Lower bounds from spin-reflection positivity for a C₁₁H₁₁ radical with one square in the Pariser–Parr–Pople model

The molecule is C₁₁H₁₁, with the SMILES [CH2]C1=CC(C(C=C)=CC=C)=C1. Its 11 carbons, numbered in that order, have one π orbital each, and the 11 bonds are 1–2–…–7, 8–9–10, 2–11, 4–11 and 5–8. The Hamiltonian is H = −t Σ hᵢⱼ + U Σ nᵢ↑nᵢ↓ + Σ Vᵢⱼ(nᵢ − 1)(nⱼ − 1), where hᵢⱼ = Σσ (c†ᵢσ cⱼσ + h.c.) hops along a bond. Here t = 2.4 eV and U = 11.26 eV. The geometry is idealized as flat, with bonds of 1.4 Å, regular rings, radial bonds from the rings and 120° angles in the chains; 3–4–5–8, 8–5–6–7, 4–5–8–9 and 5–8–9–10 are trans. The last sum has each pair of atoms once. At r Å apart, Vᵢⱼ is Ohno's form U/√(1 + (Ur/14.4)²) rounded to 0.01 eV, which at the shortest distances gives 7.59 eV at 1.40 Å, 6.11 eV at 1.98 Å and 5.25 eV at 2.425 Å.

E(M) is the lowest energy of this finite lattice model with 11 π electrons and Sᶻ = M, that is, with total spin at least M. We certify these energies and the spin gap.

Bounds are rounded outwards (lower ones down, upper ones up), unless marked ≈. Differences and percentages come from the printed numbers.

Atoms 1, 3, 5, 7, 9 and 11 form one sublattice, against five in the other, and we start from half the difference, M = 1/2. Exchange particles and holes for the down spins, with a sign on one sublattice. A state becomes a 462×462 matrix W, indexed by the occupations a of six up electrons and b of six down holes. H acts as L(W) = TW + WT + D∘W, where T is the spinless hopping, ∘ multiplies entries, and D(a, b) = ½Σᵢⱼ Vᵢⱼ(aᵢ − bᵢ)(aⱼ − bⱼ) with Vᵢᵢ = 11.26 eV. Moving one electron from atom 1 to 2 costs D = 11.26 − 7.59 = 3.67 eV. The matrix V has no eigenvalue below 1.72 eV, so the cross term −a·Vb is minus a Gram matrix.

Replacing a Hermitian W by |W| can't raise that term and changes no other, so some lowest state has W₀ ⪰ 0 (Lieb). If W ≻ 0 and L(W) ⪰ eW, then E(1/2) tr(W₀W) = tr(W₀L(W)) ≥ e tr(W₀W). This matrix form of Barta's bound needs only 462×462 factorizations for 213,444 amplitudes. The Hückel levels are ±5.613, ±4.274, ±3.055, ±1.898, ±0.810 and 0 eV. W = 1 has L(W) = 2T, so the lowest six give e ≈ 2×(−15.650) = −31.300 eV. The best determinant found gives −20.70765 eV and a converged Lanczos vector −22.16538 eV. Errors below are measured from the latter, as shares of the correlation energy between the two, 1.45773 eV.

The matrix exp(−βT) is a projected spin-density-wave state, and multiplying its entries by exp(−gD), a Jastrow factor, keeps it positive (β and g are in 1/eV). With tr W² = 1 and δ = 10⁻⁷ added to the diagonal, the largest e and the Rayleigh quotient bracket E(1/2) (a dash is below −100):

β | g = 0 | g = 0.02 | g = 0.05 | g = 0.07 | g = 0.1
0.3 | [−32.0, −20.0] | [−24.6, −19.8] | [−24.0, −19.2] | [−24.3, −18.8] | [−24.8, −17.9]
0.5 | [–, −20.8] | [−68, −21.1] | [−25.4, −21.25] | [−23.10, −21.1] | [−23.7, −20.7]
0.7 | [–, −20.7] | [–, −21.19] | [−38, −21.61] | [−25.5, −21.69] | [−23.6, −21.55]
1.5 | [–, −20.1] | [–, −20.8] | [−66, −21.53] | [−47, −21.80] | [−35, −21.94]
3 | [–, −19.9] | [–, −20.6] | [−86, −21.40] | [−76, −21.71] | [−78, −21.90]
10 | [–, −19.8] | [–, −20.6] | [–, −21.37] | [–, −21.68] | [–, −21.87]

The best lower bound here, at β = 0.5 and g = 0.07, errs by 64%, and the best upper bound, at β = 1.5 and g = 0.1, by 15%. The latter state's own lower bound is worse than that of W = 1. Lanczos vectors grown from W = 1 needn't be positive, so δ is tuned for their lower bounds.

steps | least eigenvalue of W | δ | E(1/2) ≥ | error | E(1/2) ≤ | error
4 | −0.03 | 0.1 | −26.27 | 282% | −18.314 | 264%
8 | −0.01 | 0.1 | −23.70 | 105% | −21.585 | 40%
12 | −0.007 | 0.1 | −26.10 | 270% | −22.041 | 8.5%
16 | −0.002 | 0.03 | −25.41 | 223% | −22.142 | 1.6%
24 | −3×10⁻⁴ | 0.003 | −23.18 | 70% | −22.16478 | 0.041%
32 | −5×10⁻⁵ | 3×10⁻⁴ | −22.61 | 31% | −22.16536 | 0.0014%

After 114 Lanczos steps, W's eigenvalues begin 0.889, 0.262, 0.195, 0.164 and 0.156, and two of the 462 are below 10⁻⁷. With δ = 10⁻⁹ it proves −22.16539 ≤ E(1/2) ≤ −22.16538 eV, in 2.8 s. Other sectors go the same way.

M | size of W | free electrons | E(M) ≥ | E(M) ≤ | E(M) − E(M − 1)
1/2 | 462 | −31.300 | −22.1654 | −22.1653 | –
3/2 | 330 | −29.680 | −21.0078 | −21.0077 | [1.1575, 1.1577]
5/2 | 165 | −25.884 | −18.2747 | −18.2746 | [2.7330, 2.7332]
7/2 | 55 | −19.774 | −13.8980 | −13.8979 | [4.3766, 4.3768]
9/2 | 11 | −11.226 | −7.8496 | −7.8495 | [6.0483, 6.0485]
11/2 | 1 | 0.000 | 0.0000 | 0.0000 | [7.8495, 7.8496]

So the ground state is a doublet, and the lowest state of higher spin is 1.1575 to 1.1577 eV above it, against 1.620 eV for free electrons.